Stability against breakup of a biexciton with hole masses 10 and 3 and electron masses 10 and 1 in a plane

Four point charges move in a continuous plane, with H = Σ pᵢ²/2mᵢ + Σᵢ<ⱼ qᵢqⱼ/rᵢⱼ and ħ = 1. Particles 1 to 4 have charges +1, −1, +1, −1 and masses 10, 10, 3, 1. E is the bottom of the spectrum, at zero total momentum. Labels such as 12 name groups of particles. Is there a bound state, and by how much?

All bounds are rounded outwards (lower ones down, upper ones up), with T and the required −V rounded up. Percentages come from the printed numbers and, except the first trial function's, are rounded down.

By the HVZ theorem the continuum starts at the lowest breakup into two fragments. A trial energy proves binding only against lower bounds on those. A fragment with no attraction counts as 0, and a pair with attraction −g/r and ν = 1/mᵢ + 1/mⱼ has −2g²/ν. Triples are bounded below by a verified local energy (Barta) or by their pairs. Upper bounds come from Gaussians or from their own breakups. Rounded outwards:
12: g = 1, ν = 0.2, energy −10
14: g = 1, ν = 1.1, energy [−1.8182, −1.8181]
23: g = 1, ν = 13/30, energy [−4.6154, −4.6153]
34: g = 1, ν = 4/3, energy −1.5
123: [−10.0242, −10.0000], not shown to be below its pair 12
124: [−10.0140, −10.0000], not shown to be below its pair 12
134: [−1.9932, −1.9757], at least 8.6% below its pair 14
234: [−4.6244, −4.6153], not shown to be below its pair 23

The breakups are:
fragments | their charges | energy
12 + 34 | 0, 0 | −11.5
124 + 3 | −1, +1 | [−10.0140, −10.0000]
123 + 4 | +1, −1 | [−10.0242, −10.0000]
14 + 23 | 0, 0 | [−6.4336, −6.4334]
234 + 1 | −1, +1 | [−4.6244, −4.6153]
134 + 2 | +1, −1 | [−1.9932, −1.9757]
13 + 24 | +2, −2 | 0
The lowest is 12 + 34.

A first trial function is exp(−Σ aᵢⱼrᵢⱼ²), with a₁₂ = 39, a₁₄ = 0.010, a₂₃ = 0.056, a₃₄ = 0.87 and the rest zero. Its kinetic energy is Σaν ≈ (39 × 0.2 + 0.010 × 1.1 + 0.056 × 13/30 + 0.87 × 4/3) ≈ 9.00. Each ⟨1/r⟩ is √(2π/Ω), where Ω is the pair's resistance in a network of conductances aᵢⱼ: Ω₁₂ = 0.02564, Ω₁₃ = 15.20, Ω₁₄ = 15.99, Ω₂₃ = 15.18, Ω₂₄ = 15.97, Ω₃₄ = 1.138. The potential energy is −15.65 + 0.6429 − 0.6269 − 0.6434 + 0.6272 − 2.350 ≈ −18.00. The total, about −9.00, is 22% short of −11.5000.

Sums of such Gaussians, with every aᵢⱼ locally optimized as a random search adds terms, under a growing cap on their widths, give in ball arithmetic the upper bounds U. Margins are relative, and rounded down.
Gaussians | U | margin below −11.5000 | seconds
1 | −9.02 | −21.6% | 0.06
3 | −11.03 | −4.09% | 0.2
8 | −11.44 | −0.522% | 0.6
20 | −11.4954 | −0.0400% | 1.5
60 | −11.5050 | 0.0434% | 3.3
200 | −11.5092 | 0.0800% | 15

U first passes −11.5000 with 60 Gaussians. The system is bound, by at least 0.00920. A separate splitting of H into triples gives E ≥ −12.017, so the binding energy is at most 0.517.

In the last trial state (⟨1/r⟩ is rounded so as to raise the energy, and ⟨r⟩ is uncertified):
pairs | qᵢqⱼ | ⟨1/r⟩ | ⟨r⟩ | ⟨r⟩ of the pair alone
12 | −1 | 19.896 | 0.101 | 0.100
13 | +1 | 0.96630 | 2.49 | –
14 | −1 | 0.88330 | 2.56 | 0.550
23 | −1 | 1.0635 | 2.49 | 0.217
24 | +1 | 0.85831 | 2.56 | –
34 | −1 | 2.9996 | 0.666 | 0.667
Its potential energy is thus V ≤ −23.017, and its kinetic energy is found to be T ≤ 49.609/m₁ + 49.712/m₂ + 1.3029/m₃ + 1.1430/m₄. For other masses the same state, best dilated, gives E ≤ −V²/(4T). That proves binding if it's below each breakup whose fragments don't have opposite charges, since a 1/r tail binds any that do. For example:
change | T | E ≤ | those breakups ≥ | verdict
m₁ × 0.8 | 12.750 | −10.387 | −10.389 (12 + 34) | undecided
m₁ × 1.25 | 10.518 | −12.592 | −12.612 (12 + 34) | undecided
m₂ × 0.8 | 12.753 | −10.385 | −10.389 (12 + 34) | undecided
m₂ × 1.25 | 10.516 | −12.594 | −12.612 (12 + 34) | undecided
m₃ × 0.8 | 11.618 | −11.400 | −11.412 (12 + 34) | undecided
m₃ × 1.25 | 11.423 | −11.594 | −11.579 (12 + 34) | bound
m₄ × 0.8 | 11.796 | −11.228 | −11.264 (12 + 34) | undecided
m₄ × 1.25 | 11.281 | −11.740 | −11.765 (12 + 34) | undecided
At the original masses it's enough that −V ≥ 23.010 > √(4 × 11.510 × 11.5000). The repulsions add up to at most 1.825 and can only raise thresholds, so they could all be 0.38% stronger.